Random isotopes in a harmonic trellis lattice: the zero-point energy

Atoms of mass 1 on the infinite trellis lattice (the 3.3.3.4.4 tiling, of ladders joined by zigzag bonds) have one displacement x each. A site has 2 leg bonds, 1 rung bond and 2 zigzag bonds. A bond costs ½K(x_i − x_j)², with K = 2 (leg), 2 (rung) and 1 (zigzag). Independently, with probability 1/4, each atom has its mass multiplied by 3.
Bound the quantum ground-state energy per atom, e, with ħ = 1.

Bounds and ranges, including those in percent, are rounded outwards (lower ends down, upper ends up). Gaps and other percentages come from the printed bounds.

Let ξ = 1 or 1/3 be the factor on an atom's inverse mass, so that ξ_k = ⟨ξᵏ⟩ = 5/6, 7/9, 41/54, 61/81, 365/486. With D the force-constant matrix in mass-weighted coordinates, e = ½ tr √D per atom. This is 1.36004 to 1.36009 if every ξ = 1, and 0.78522 to 0.78525 if every ξ = 1/3. It is jointly concave in the ξ's and, as a trace norm, jointly convex in their square roots. By Jensen's inequality, the uniform crystal with ξ = 5/6 gives e ≤ 1.2416, and that with ξ = 0.7998 ≤ ⟨√ξ⟩² gives e ≥ 1.2163. The latter is also the energy of two pure domains, up to rounding.

At most μ₀ = 1 mode per atom can have ω > 0. The moments μ_k = tr Dᵏ per atom are sums over closed walks on the atoms. Staying has the weight 8/m, and stepping along a bond −K/m. Using one atom j times brings a factor ξ_j:
μ₁ = 8ξ₁ = 20/3
μ₂ = 64ξ₂ + 14ξ₁² = 119/2
μ₃ = 512ξ₃ + 336ξ₁ξ₂ − 12ξ₁³ = 32377/54
μ₄ = 4096ξ₄ + 3584ξ₁ξ₃ + 1842ξ₂² − 92ξ₁²ξ₂ + 96ξ₁⁴ = 523519/81
μ₅ = 32768ξ₅ + 35840ξ₁ξ₄ + 37840ξ₂ξ₃ + 2000ξ₁²ξ₃ + 1880ξ₁ξ₂² + 3240ξ₁³ξ₂ − 160ξ₁⁵ = 17701100/243

Now 2e sums ω over the modes, and μ_k sums ω²ᵏ. By Hölder's inequality, e ≤ ½√(μ₀μ₁) ≤ 1.2910 and e ≥ ½√(μ₁³/μ₂) ≥ 1.1157. Polynomials that are nonnegative for ω ≥ 0 and have no odd power beyond ω, summed over the modes, do better:
(ω − 2)²(ω − 3)²(ω² + 10ω + 31) = ω⁶ − 32ω⁴ + 583ω² − 1500ω + 1116 ≥ 0, so 3000e ≤ 1116μ₀ + 583μ₁ − 32μ₂ + μ₃, or e ≤ 1.2328.
ω(ω − 3)⁴(ω³ + 12ω² + 52.2ω + 86.4) = ω⁸ − 37.8ω⁶ + 567ω⁴ − 5103ω² + 6998.4ω ≥ 0, so 13996.8e ≥ 5103μ₁ − 567μ₂ + 37.8μ₃ − μ₄, or e ≥ 1.1777.

Such polynomials with n double roots need the moments up to μ_2n, and the best roots are Gauss nodes. The moments are exact, from an expansion in the fluctuations of ξ with the listed number of terms.
n | μ_2n/μ_(2n−1) | terms | e ≥ | e ≤ | gap/upper bound | seconds from n − 1 to n
2 | 10.8 | 463 | 1.187 | 1.231 | 3.6% | 0.004
3 | 11.6 | 2895 | 1.2068 | 1.2220 | 1.2% | 0.01
4 | 12.2 | 16907 | 1.2123 | 1.2198 | 0.61% | 0.05
5 | 12.5 | 94059 | 1.2146 | 1.2189 | 0.35% | 0.4
6 | 12.7 | 511747 | 1.21591 | 1.21844 | 0.21% | 2
7 | 12.9 | 2735241 | 1.21656 | 1.21823 | 0.14% | 8
In all, 1.21656 ≤ e ≤ 1.21823.

The random mixture lies 0.01% to 0.16% above two pure domains, so zero-point motion strictly favours demixing. At other probabilities, with n = 6 or the domains for the lower bound:
probability | μ₁ | μ₂ | e ≥ | e ≤ | excess over domains
0.1 | 112/15 | 5288/75 | 1.30255 (domains) | 1.30382 | at most 0.097%
0.5 | 16/3 | 376/9 | 1.07263 (domains) | 1.07528 | at most 0.25%
0.75 | 4 | 149/6 | 0.92892 (domains) | 0.93110 | at most 0.24%
0.9 | 3.2 | 15.04 | 0.84270 (domains) | 0.84411 | at most 0.17%